The N1–O4 spin correlation in NHCHCHO from density matrices under an energy cap

C₂H₃NO is the planar all-trans zigzag NH–CH–CH–O, numbered 1 to 4 in that order. Its chain bonds lie in the yz plane at ±30° to +y, with the even atoms towards +z, and all its angles are 120°, with the zigzag continued by the H on N1. It has N1–C2 = 1.27, C2–C3 = 1.49, C3–O4 = 1.21, N–H = 1.01 and C–H = 1.09 Å. Ĥ is the Coulomb Hamiltonian of 4 π electrons (26 more are frozen) in 4 orbitals: π₁² π₂² of Hartree–Fock (RHF) in cc-pVDZ, and the 2 virtual π combinations closest to the STO-3G space. Its rounded integrals define a finite-basis problem, not the continuum one. Energies are in mEh, with totals counted from E(RHF) = −206.772 Eh. The Fock levels are π₁ −555 (45% on O4), π₂ −453 (47% on N1), π₃ 156 and π₄ 335. Percentages are uncertified weights of orbitals on atoms and, below, of vectors in excitations i → a of the RHF determinant (only the largest are listed).

ψ is the lowest of 20 ¹A′ states (in Cs), and A is the N1–O4 spin correlation, the scalar product of the π spins on the two atoms. Operators are projected on these states. Atomic orbitals are the valence STO-3G functions, projected on the active orbitals and Löwdin-orthogonalized. Enclose ⟨A⟩ in ψ by semidefinite programs over the 86 elements of the one- and two-electron density matrices, given the electron number N, the spin S and an upper bound U on the energy. Bounds are rounded outwards. Widths are taken from the printed bounds; other table entries, intermediate steps and diagnostics use unrounded values.

On the ¹A′ states, verified factorizations give A₋ = −0.75 ≤ A ≤ A₊ = 0.25. Every state has ⟨O†O⟩ ≥ 0 for O ~ aa (D), a†a† (Q) and a†a (G), and ⟨O†O + OO†⟩ ≥ 0 for aaa (T1) and a†aa (T2). For O ~ a†a that keep its spin and spatial symmetry, the eigenstate ψ also obeys 6 Brillouin equations ⟨[Ĥ, O]⟩ = 0 (B) and, being the lowest, stability, ⟨[O†, [Ĥ, O]]⟩ ≥ 0 (St). So ⟨A⟩ lies between the extremes of A over all density matrices that pass these tests and have ⟨Ĥ⟩ ≤ U; no gap is needed. With U = −61.58, from full CI, verified dual solutions give these intervals, whose widths are in units of 0.0284, the distance from RHF's −0.0192 to the uncertified true −0.0476:
conditions | largest block | seconds | energy ≥ | ⟨A⟩ | width
D and occupations ≤ 2 | 10 | 0.060 | −761 | [−1.51, 0.35] | 65
DQ | 10 | 0.063 | −75 | [−0.31, 0.04] | 12
DQG | 16 | 0.11 | −62.14 | [−0.079, −0.031] | 1.7
DQG + B | 16 | 0.10 | −62.14 | [−0.078, −0.032] | 1.6
DQG + T1 + T2 | 64 | 0.49 | −61.589 | [−0.0506, −0.0447] | 0.21
DQG + T1 + T2 + B | 64 | 0.49 | −61.589 | [−0.0504, −0.0449] | 0.19

B removes 4.2% of the DQG width. It cannot raise the energy bound, since the relaxed set is closed under orbital rotations. T1 and T2 take the distance from that bound to U from 0.56 to 0.009, for which a square-root law predicts a width of 0.048×√(0.009/0.56) ≈ 0.0061; it is 0.0059. Keeping occupations between 0 and 2, DQG + B gives [−0.095, −0.016] without D, [−0.086, −0.028] without Q and [−0.30, 0.04] without G.

On states of this N and S, with the squares O†O sorted by O's spin, the DQG certificates read, with rounded multipliers, A + 0.079 ⪰ 0.0228(U − Ĥ) + squares, whose mean in ψ includes 48% from triplet G, 24% from singlet G and 14% from singlet D; and −0.031 − A ⪰ 0.0229(U − Ĥ) + squares, whose mean in ψ includes 62% from triplet G, 14% from singlet G and 7.9% from singlet D. DQG's extreme one-electron density matrices (uncertified) differ most in:
element | at the minimum | in ψ | at the maximum
π₁–π₃ | 0.055 | 0.031 | 0.020
π₂–π₄ | 0.006 | 0.026 | 0.036
π₂ | 1.901 | 1.913 | 1.918
π₃ | 0.107 | 0.098 | 0.092
The minimum has |⟨[Ĥ, O]⟩| = 11 for the rotation of π₁ into π₃, and a violated doublet T2 condition, led by a†(π₂) a(π₃) a(π₁). The maximum has |⟨[Ĥ, O]⟩| = 8.7 for the rotation of π₁ into π₃, and a violated doublet T2 condition, led by a†(π₂) a(π₃) a(π₁).

Looser caps give these intervals, beside the extremes over genuine states under the same cap:
cap U | all ¹A′ states (uncertified) | DQG | DQG + B | DQG + B + St
none | – | [A₋, A₊] | [A₋, A₊] | [A₋, A₊]
0 (RHF) | [−0.35, 0.13] | [−0.37, 0.14] | [−0.35, 0.14] | [−0.34, 0.14]
−59.5 (CISD) | [−0.096, −0.004] | [−0.11, 0.01] | [−0.11, 0.01] | [−0.11, 0.01]
−61.58 (full CI) | [−0.0505, −0.0448] | [−0.079, −0.031] | [−0.078, −0.032] | [−0.078, −0.032]

The RHF value, −0.01916, is first excluded by DQG, and DQG + T1 + T2 + B proves that correlation in this space lowers ⟨A⟩ by 0.0257 to 0.0313. ⟨A⟩ is negative, as DQG is the first to prove.